Low levels of a Coulomb, logarithmic and linear potential for strangeonium, bounded by tangent power laws

In the continuum in three dimensions, H = −2∇² + V(r), in GeV and GeV⁻¹, for two quarks of mass 0.5, with V(r) = −0.25/r + 0.4 ln r + 0.1r. A level (n,ℓ) has n radial nodes and angular momentum ℓ. Bound (0,0), (0,1), (1,0), (1,1), (0,3), (2,0), (0,4), (2,1) and (3,0), with errors relative to each level's kinetic energy.

Bounds are rounded outwards (lower ones down, upper ones up). Errors and gaps come from the printed numbers.

Here V′ = 0.05(5/r² + 8/r + 2) is positive, and V″ = −0.1(5 + 4r)/r³. If V is a convex function of h(r), each tangent c + a h lies below V and bounds every level from below, by min–max. Concavity gives upper bounds. Any contact radius t is valid. The tables round the best t, and give the tangent's a and c, the level in the potential a h, and the bound that results. Errors are measured from the middle of the node count's intervals, in the last table.

For h = −1/r, rV″ + 2V′ = 0.4/r + 0.2 is positive, so V is convex in h. Then a = 0.05(5 + 8t + 2t²) and c = 0.2(2 + t + 2 ln(t)). The Coulomb levels give E ≥ c − 0.125a²/N², with N = n + ℓ + 1. This is best where t³V′ = 0.05t(5 + 8t + 2t²) equals 4N².
level | N | t | a | c | level of a h | lower | error
(0,0) | 1 | 2.3 | 1.699 | 1.1932 | −0.3608 | 0.832 | 42%
(0,1) | 2 | 4.3 | 3.819 | 1.8434 | −0.4558 | 1.387 | 26%
(1,0) | 2 | 4.3 | 3.819 | 1.8434 | −0.4558 | 1.387 | 67%
(1,1) | 3 | 5.9 | 6.091 | 2.2900 | −0.5153 | 1.774 | 50%
(0,3) | 4 | 7.4 | 8.686 | 2.6806 | −0.5894 | 2.091 | 15%
(2,0) | 3 | 5.9 | 6.091 | 2.2900 | −0.5153 | 1.774 | 76%
(0,4) | 5 | 8.8 | 11.514 | 3.0299 | −0.6629 | 2.367 | 12%
(2,1) | 4 | 7.4 | 8.686 | 2.6806 | −0.5894 | 2.091 | 62%
(3,0) | 4 | 7.4 | 8.686 | 2.6806 | −0.5894 | 2.091 | 81%

For h = r², rV″ − V′ = −0.75/r² − 0.8/r − 0.1 is negative, so V is concave in h. Then a = 0.025(5 + 8t + 2t²)/t³ and c = 0.025(−15/t − 8 + 2t + 16 ln(t)). The oscillator gives E ≤ c + M√(2a), with M = 4n + 2ℓ + 3. This is best where t³V′ = 0.05t(5 + 8t + 2t²) equals M².
level | M | t | a | c | level of a h | upper | error
(0,0) | 3 | 3.3 | 0.036995 | 0.3289 | 0.8160 | 1.145 | 35%
(0,1) | 5 | 5.1 | 0.018436 | 0.6332 | 0.9601 | 1.594 | 18%
(1,0) | 7 | 6.7 | 0.012334 | 0.8399 | 1.0994 | 1.940 | 36%
(1,1) | 9 | 8.1 | 0.0094564 | 0.9954 | 1.2377 | 2.234 | 26%
(0,3) | 9 | 8.1 | 0.0094564 | 0.9954 | 1.2377 | 2.234 | 8.8%
(2,0) | 11 | 9.4 | 0.0077331 | 1.1264 | 1.3680 | 2.495 | 34%
(0,4) | 11 | 9.4 | 0.0077331 | 1.1264 | 1.3680 | 2.495 | 6.9%
(2,1) | 13 | 10.7 | 0.0065218 | 1.2481 | 1.4847 | 2.733 | 28%
(3,0) | 15 | 11.8 | 0.0057497 | 1.3455 | 1.6085 | 2.954 | 32%

For h = r, V″ = −0.1(5 + 4r)/r³ is negative, so V is concave in h. Then a = 0.05(5/t² + 8/t + 2) and c = 0.1(−5/t − 4 + 4 ln(t)). By scaling, E ≤ c + 2ε(0.5a)^(2/3), where ε is a node-count bound for −∇² + r.
level | ε | t | a | c | level of a h | upper | error
(0,0) | 2.3382 | 3.1 | 0.25505 | −0.1087 | 1.1848 | 1.077 | 18%
(0,1) | 3.3613 | 4.9 | 0.19204 | 0.1337 | 1.4097 | 1.544 | 7.4%
(1,0) | 4.088 | 6.2 | 0.17102 | 0.2492 | 1.5869 | 1.837 | 17%
(1,1) | 4.8845 | 7.6 | 0.15696 | 0.3455 | 1.7907 | 2.137 | 10%
(0,3) | 5.051 | 7.9 | 0.15464 | 0.3635 | 1.8334 | 2.197 | 2.7%
(2,0) | 5.5206 | 8.7 | 0.14928 | 0.4079 | 1.9573 | 2.366 | 14%
(0,4) | 5.7945 | 9.2 | 0.14643 | 0.4333 | 2.0282 | 2.462 | 2.0%
(2,1) | 6.2077 | 10 | 0.14250 | 0.4710 | 2.1338 | 2.605 | 9.7%
(3,0) | 6.7868 | 11 | 0.13843 | 0.5137 | 2.2882 | 2.802 | 12%

A validated node count gives the true levels. They are shown with the gap between the best bounds above, the uncertified kinetic energy and mean radius, and the local power 1 + rV″/V′ there:
level | E between | envelope gap | ⟨T⟩ | ⟨r⟩ | power
(0,0) | 1.0021 and 1.0022 | 60% | 0.408 | 3.06 | 0.28
(0,1) | 1.5088 and 1.5089 | 33% | 0.474 | 4.88 | 0.47
(1,0) | 1.7471 and 1.7472 | 83% | 0.539 | 6.12 | 0.54
(1,1) | 2.0765 and 2.0766 | 60% | 0.601 | 7.58 | 0.61
(0,3) | 2.1804 and 2.1805 | 17% | 0.612 | 7.90 | 0.62
(2,0) | 2.2740 and 2.2741 | 90% | 0.659 | 8.68 | 0.65
(0,4) | 2.4486 and 2.4487 | 14% | 0.676 | 9.24 | 0.66
(2,1) | 2.5357 and 2.5358 | 72% | 0.716 | 9.95 | 0.68
(3,0) | 2.7102 and 2.7103 | 92% | 0.769 | 11.0 | 0.71

Of the eight steps between these levels in order of energy, the envelopes prove (0,0) < (0,1) and (2,0) < (0,4). Convexity in −1/r itself (Baumgartner–Grosse–Martin) puts (1,0) above (0,1), (2,0) above (1,1) and (3,0) above (2,1), in fact by 0.24, 0.20 and 0.17. Concavity in r² puts (1,1) below (0,3), in fact by 0.10.